Stability against breakup of charges (+2, +1, −1, −2, −1) of masses (2, 2, 1.5, 1.5, 1)

Five point charges move in continuous three-dimensional space, with H = Σ pᵢ²/2mᵢ + Σᵢ<ⱼ qᵢqⱼ/rᵢⱼ and ħ = 1. Particles 1 to 5 have charges +2, +1, −1, −2, −1 and masses 2, 2, 1.5, 1.5, 1. E is the bottom of the spectrum, at zero total momentum. Labels such as 13 name groups of particles. Is there a bound state, and by how much?

All bounds are rounded outwards (lower ones down, upper ones up). Percentages come from the printed numbers and, except the first trial function's, are rounded down.

By the HVZ theorem the continuum starts at the lowest breakup into two fragments. A trial energy proves binding only against lower bounds on those. A fragment with no attraction counts as 0, and a pair with attraction −g/r and ν = 1/mᵢ + 1/mⱼ has −g²/(2ν). Triples are bounded below by a verified local energy (Barta) or by their pairs, and quadruples by a splitting into triples. Upper bounds come from Gaussians or from their own breakups. Rounded outwards:
13: g = 2, ν = 7/6, energy [−1.714286, −1.714285]
14: g = 4, ν = 7/6, energy [−6.857143, −6.857142]
15: g = 2, ν = 1.5, energy [−1.333334, −1.333333]
23: g = 1, ν = 7/6, energy [−0.428572, −0.428571]
24: g = 2, ν = 7/6, energy [−1.714286, −1.714285]
25: g = 1, ν = 1.5, energy [−0.333334, −0.333333]
123: [−1.717240, −1.714285], not shown to be below its pair 13
124: [−6.868400, −6.857142], not shown to be below its pair 14
125: [−1.334930, −1.333333], not shown to be below its pair 15
134: [−6.868080, −6.857142], not shown to be below its pair 14
135: [−2.244260, −2.239389], at least 30% below its pair 13
145: [−6.867040, −6.857142], not shown to be below its pair 14
234: [−1.717380, −1.714285], not shown to be below its pair 24
235: [−0.429335, −0.428571], not shown to be below its pair 23
245: [−1.716520, −1.714285], not shown to be below its pair 24
1234: [−7.346228, −7.285714]
1235: [−2.309116, −2.239389]
1245: [−7.243589, −7.190476]
1345: [−6.873081, −6.857142]
2345: [−1.717551, −1.714285]

The breakups are:
fragments | their charges | energy
1234 + 5 | 0, −1 | [−7.346228, −7.285714]
235 + 14 | −1, 0 | [−7.286478, −7.285713]
145 + 23 | −1, 0 | [−7.295612, −7.285713]
1245 + 3 | 0, −1 | [−7.243589, −7.190476]
134 + 25 | −1, 0 | [−7.201414, −7.190475]
124 + 35 | +1, −2 | [−6.868400, −6.857142]
1345 + 2 | −2, +1 | [−6.873081, −6.857142]
135 + 24 | 0, −1 | [−3.958546, −3.953674]
245 + 13 | −2, +1 | [−3.430806, −3.428570]
234 + 15 | −2, +1 | [−3.050714, −3.047618]
1235 + 4 | +1, −2 | [−2.309116, −2.239389]
123 + 45 | +2, −3 | [−1.717240, −1.714285]
2345 + 1 | −3, +2 | [−1.717551, −1.714285]
125 + 34 | +2, −3 | [−1.334930, −1.333333]
345 + 12 | −4, +3 | 0
The threshold is in [−7.346228, −7.285714].

A first trial function is exp(−Σ aᵢⱼrᵢⱼ²), with a₁₃ = 0.0056, a₁₄ = 3.3, a₁₅ = 0.0034, a₂₃ = 0.20, a₂₄ = 0.0056, a₂₅ = 8.5×10⁻⁴ and the rest zero. Its kinetic energy is (3/2)Σaν ≈ (3/2)(0.0056 × 7/6 + 3.3 × 7/6 + 0.0034 × 1.5 + 0.20 × 7/6 + 0.0056 × 7/6 + 8.5×10⁻⁴ × 1.5) ≈ 6.15. Each ⟨1/r⟩ is √(8/(πΩ)), where Ω is the pair's resistance in a network of conductances aᵢⱼ: Ω₁₂ = 85.34, Ω₁₃ = 85.62, Ω₁₄ = 0.3028, Ω₁₅ = 238.7, Ω₂₃ = 4.927, Ω₂₄ = 85.35, Ω₂₅ = 289.9, Ω₃₄ = 85.64, Ω₃₅ = 291.1, Ω₄₅ = 239.0. The potential energy is 2 × 0.1727 − 2 × 0.1725 − 4 × 2.900 − 2 × 0.1033 − 0.7189 − 2 × 0.1727 − 0.09372 + 2 × 0.1724 + 0.09353 + 2 × 0.1032 ≈ −12.32. The total, about −6.17, is 16% short of −7.346228.

Sums of such Gaussians, with every aᵢⱼ locally optimized as a random search adds terms, under a growing cap on their widths, give in ball arithmetic the upper bounds U. Margins are relative, and rounded down.
Gaussians | U | margin below −7.346228 | below −7.285714 (no proof) | seconds
1 | −6.1806 | −15.9% | −15.2% | 0.05
4 | −7.2118 | −1.83% | −1.02% | 0.3
12 | −7.2810 | −0.888% | −0.0648% | 0.8
35 | −7.285329 | −0.829% | −0.00529% | 1.6
100 | −7.285412 | −0.828% | −0.00415% | 4.8
300 | −7.285641 | −0.825% | −0.00101% | 22

The best U stays 7.3×10⁻⁵ above the fragments' upper bound, with ⟨r₃₅⟩ = 210 in the last trial state. So no binding is found, though these bounds don't exclude it. A separate splitting of H into triples gives E ≥ −7.495, so the binding energy is at most 0.210.